Casimir bounds for V₁₅ as a ring of 15 with second-neighbour bonds

All 15 sites are V⁴⁺ (s = 1/2). H = Σ J Sᵢ·Sⱼ over 30 bonds (model values, cm⁻¹):
J = 100 on the path 1–2–…–15, 1–3, 1–14, 1–15, 2–4, 2–15, 3–5, 4–6, 5–7, 6–8, 7–9, 8–10, 9–11, 10–12, 11–13, 12–14, 13–15
Bound E₀, the lowest of its 32,768 energies, by splitting H into solvable pieces.

Bounds are rounded outwards (lower ones down, upper ones up). Gaps, the slack and its shares come from the printed numbers.

If H is a sum of pieces, E₀ is at least the sum of their lowest eigenvalues. S(A) sums the spins on the sites A, so S(A)² = Σ s(s+1) + 2Σ Sᵢ·Sⱼ. Two such spins of sizes a and b, coupled to c (written a ⊗ b → c), have S(A)·S(B) = [c(c+1) − a(a+1) − b(b+1)]/2. Images are under the 30 symmetries generated by (1 2)(3 15)(4 14)(5 13)(6 12)(7 11)(8 10) and (2 15)(3 14)(4 13)(5 12)(6 11)(7 10)(8 9).

Minimizing each bond, E₀ ≥ −30×100×(1/2)×(1/2 + 1) = −2250. That would need S₁·S(2,3,14,15) = −4×0.75 = −3, below its minimum −1.5.

A star is a site with some of its neighbours. A linear program shares the couplings among stars:
  50 S₁·S(2,3,14,15) ≥ −50×(1/2)×(2 + 1) = −75 [15 images]
Pairs in several pieces get their full J: 2×50 = 100 on 1–2, 1–3 (and pairs equivalent by symmetry). So E₀ ≥ −15×75 = −1125. No weights do better: ⟨Sᵢ·Sⱼ⟩ = −0.5 on 1–2; −0.25 on 1–3 (and images) obeys all such inequalities at this energy. But it makes S(1,2,3)² = 2.25 + 2×(−2×0.5 − 0.25) = −0.25, below its minimum 0.75.

Adding triangles:
  25 S₁·S(3,14) ≥ −25×(1/2)×(1 + 1) = −25 [15 images]
  25 S(1,2,3)² ≥ 25×(1/2)×(3/2) = 18.75 [15 images]
Pairs in several pieces get their full J: 2×50 = 100 on 1–2; 50 + 2×25 = 100 on 1–3 (and pairs equivalent by symmetry). Subtract the squares' s(s+1) terms, 1125×0.75 = 843.75. So E₀ ≥ −15×25 + 15×18.75 − 843.75 = −937.5. Bicliques such as S(1,2)·S(3,15) gain nothing.

S(A)², S(B)² and S(A)·S(B) commute, so mixed pieces are solvable too, bonded or not:
  −0.8 S₁·S(2,4,5,7,9) + 0.1 S(2,4,5,7,9)² is least at 1/2 ⊗ 3/2 → 2: −0.8×0.75 + 0.1×3.75 = −0.225 [30 images]
  −2.8 S₁·S(2,4,5,13,15) + 0.4 S(2,4,5,13,15)² is least at 1/2 ⊗ 3/2 → 2: −2.8×0.75 + 0.4×3.75 = −0.6 [30 images]
  41.6 S₁·S(2,3,14,15) + 5.2 S(2,3,14,15)² is least at 1/2 ⊗ 2 → 3/2: 41.6×(−1.5) + 5.2×6 = −31.2 [15 images]
  −1.2 S(1,2)·S(4,5,6) + 0.3 S(1,2)² + 0.7 S(4,5,6)² is least at 1 ⊗ 1/2 → 3/2: −1.2×0.5 + 0.3×2 + 0.7×0.75 = 0.525 [30 images]
  −5.6 S₁·S₄ ≥ −5.6×(1/2)×(1/2) = −1.4 [15 images]
  −2 S₁·S₅ ≥ −2×(1/2)×(1/2) = −0.5 [15 images]
  −0.4 S₁·S₈ ≥ −0.4×(1/2)×(1/2) = −0.1 [15 images]
Pairs in several pieces get their full J: 2×41.6 + 2×10.4 + 4×1.4 + 2×0.8 + 2×0.6 + 2×0.2 − 2×0.8 − 4×2.8 = 100 on 1–2; 2×41.6 + 10.4 + 2×1.4 + 6×0.8 + 6×0.2 − 2×1.2 = 100 on 1–3; 2×10.4 + 2×0.8 + 4×0.2 − 2×0.8 − 4×1.2 − 4×2.8 − 5.6 = 0 on 1–4; 10.4 + 4×0.8 + 2×0.2 − 2×0.8 − 4×1.2 − 2 − 2×2.8 = 0 on 1–5; 2×0.8 + 4×0.2 − 2×1.2 = 0 on 1–6; 2×0.8 − 2×0.8 = 0 on 1–7; 2×0.8 + 2×0.2 − 0.4 − 2×0.8 = 0 on 1–8 (and pairs equivalent by symmetry). Subtract the squares' s(s+1) terms, 468×0.75 = 351. So E₀ ≥ −30×0.225 − 30×0.6 − 15×31.2 + 30×0.525 − 15×1.4 − 15×0.5 − 15×0.1 − 351 = −858.

Any state's mean energy bounds E₀ from above. A collinear state with 2, 3, 6, 7, 10, 11, 14 down frustrates 1–15, 2–3, 4–5, 6–7, 8–9, 10–11, 12–13, 13–15 and gives −22×25 + 8×25 = −350. In a coupled state Sᵢ acts as gᵢS(A) (projection theorem), with g = 1 at first. Joining A to B adds the energy K times the product S(A)·S(B), where K = Σ J gᵢgⱼ over the bonds between them:
  Align S(1,4) to 1: g = 1/2.
  Align S(2,14) to 1: g = 1/2.
  Align S(5,8) to 1: g = 1/2.
  Align S(7,10) to 1: g = 1/2.
  S(1,4) with S₃, 1 ⊗ 1/2 → 1/2: product (0.75 − 2 − 0.75)/2 = −1, K = 2×100×(1/2) = 100, energy −100; g scales by (2 − 1)/0.75 = 4/3 and −1/3.
  S(5,8) with S₆, 1 ⊗ 1/2 → 1/2: product (0.75 − 2 − 0.75)/2 = −1, K = 2×100×(1/2) = 100, energy −100; g scales by (2 − 1)/0.75 = 4/3 and −1/3.
  S(5,6,8) with S(7,10), 1/2 ⊗ 1 → 1/2: product (0.75 − 0.75 − 2)/2 = −1, K = 3×100×(1/2)×(2/3) + 100×(−1/3)×(1/2) = 250/3, energy −250/3; g scales by (0.75 − 1)/0.75 = −1/3 and 4/3.
  S(5,6,7,8,10) with S₁₁, 1/2 ⊗ 1/2 → 1: product (2 − 0.75 − 0.75)/2 = 0.25, K = 100×(2/3) = 200/3, energy 50/3; g scales by 1/2 and 1/2.
  S(5,6,7,8,10,11) with S₉, 1 ⊗ 1/2 → 1/2: product (0.75 − 2 − 0.75)/2 = −1, K = 2×100×(1/3) + 100×(−1/9) + 100×(1/2) = 950/9, energy −950/9; g scales by (2 − 1)/0.75 = 4/3 and −1/3.
  S(1,3,4) with S(2,14), 1/2 ⊗ 1 → 1/2: product (0.75 − 0.75 − 2)/2 = −1, K = 3×100×(1/2)×(2/3) + 100×(−1/3)×(1/2) = 250/3, energy −250/3; g scales by (0.75 − 1)/0.75 = −1/3 and 4/3.
  S(1,2,3,4,14) with S₁₃, 1/2 ⊗ 1/2 → 1: product (2 − 0.75 − 0.75)/2 = 0.25, K = 100×(2/3) = 200/3, energy 50/3; g scales by 1/2 and 1/2.
  S(1,2,3,4,13,14) with S₁₅, 1 ⊗ 1/2 → 1/2: product (0.75 − 2 − 0.75)/2 = −1, K = 100×(−1/9) + 2×100×(1/3) + 100×(1/2) = 950/9, energy −950/9; g scales by (2 − 1)/0.75 = 4/3 and −1/3.
  S(1,2,3,4,13,14,15) with S(5…11), 1/2 ⊗ 1/2 → 1: product (2 − 0.75 − 0.75)/2 = 0.25, K = 2×100×(−4/27)×(2/27) + 100×(−4/27)×(−4/27) + 100×(2/3)×(2/3) = 400/9, energy 100/9; g scales by 1/2 and 1/2.
  S(1…11,13,14,15) with S₁₂, 1 ⊗ 1/2 → 1/2: product (0.75 − 2 − 0.75)/2 = −1, K = 2×100×(2/9) + 2×100×(1/3) = 1000/9, energy −1000/9.
So E₀ ≤ −2×100 − 2×250/3 + 2×50/3 − 2×950/9 + 100/9 − 1000/9 = −5800/9, with S = 1/2.

method | certified E₀ | relative gap to −716.44
30 bonds | ≥ −2250.00 | 214%
+ 165 stars | ≥ −1125.00 | 57%
+ 15 triangles | ≥ −937.50 | 31%
+ 15 bicliques | ≥ −937.50 | 31%
150 pieces as above | ≥ −858.00 | 20%
best mixed pieces found on pairs, ≤ 6 connected sites, stars or bicliques (<0.1 s) | ≥ −852.11 | 19%
SDP, ⟨O†O⟩ ≥ 0 for O linear in the spins (7 moments, <0.1 s) | ≥ −1218.02 | 70%
SDP, O quadratic (175 moments, 0.2 s) | ≥ −761.07 | 6.2%
collinear | ≤ −350.00 | 51%
coupled | ≤ −644.44 | 10%
matrix-product state (70 multiplets kept, S = 1/2, 1 s) | ≤ −716.44 | 0

Uncertified ⟨Sᵢ·Sⱼ⟩, averaged over images, in the matrix-product state (coupled state in brackets): −0.086 (−0.140) on 1–2, −0.392 (−0.289) on 1–3. The last split's slack, −716.44 + 858 = 141.56, divides among its pieces by how far their means in that state (from unrounded correlations) exceed their minima:
piece | mean | minimum | share with images
41.6 S₁·S(2,3,14,15) + 5.2 S(2,3,14,15)² | −26.68 | −31.2 | 48%
−2.8 S₁·S(2,4,5,13,15) + 0.4 S(2,4,5,13,15)² | 0.29 | −0.6 | 19%
−1.2 S(1,2)·S(4,5,6) + 0.3 S(1,2)² + 0.7 S(4,5,6)² | 1.19 | 0.525 | 14%
−5.6 S₁·S₄ | −0.50 | −1.4 | 10%
−0.8 S₁·S(2,4,5,7,9) + 0.1 S(2,4,5,7,9)² | 0.08 | −0.225 | 6%
−2 S₁·S₅ | −0.28 | −0.5 | 2%
−0.4 S₁·S₈ | −0.03 | −0.1 | 1%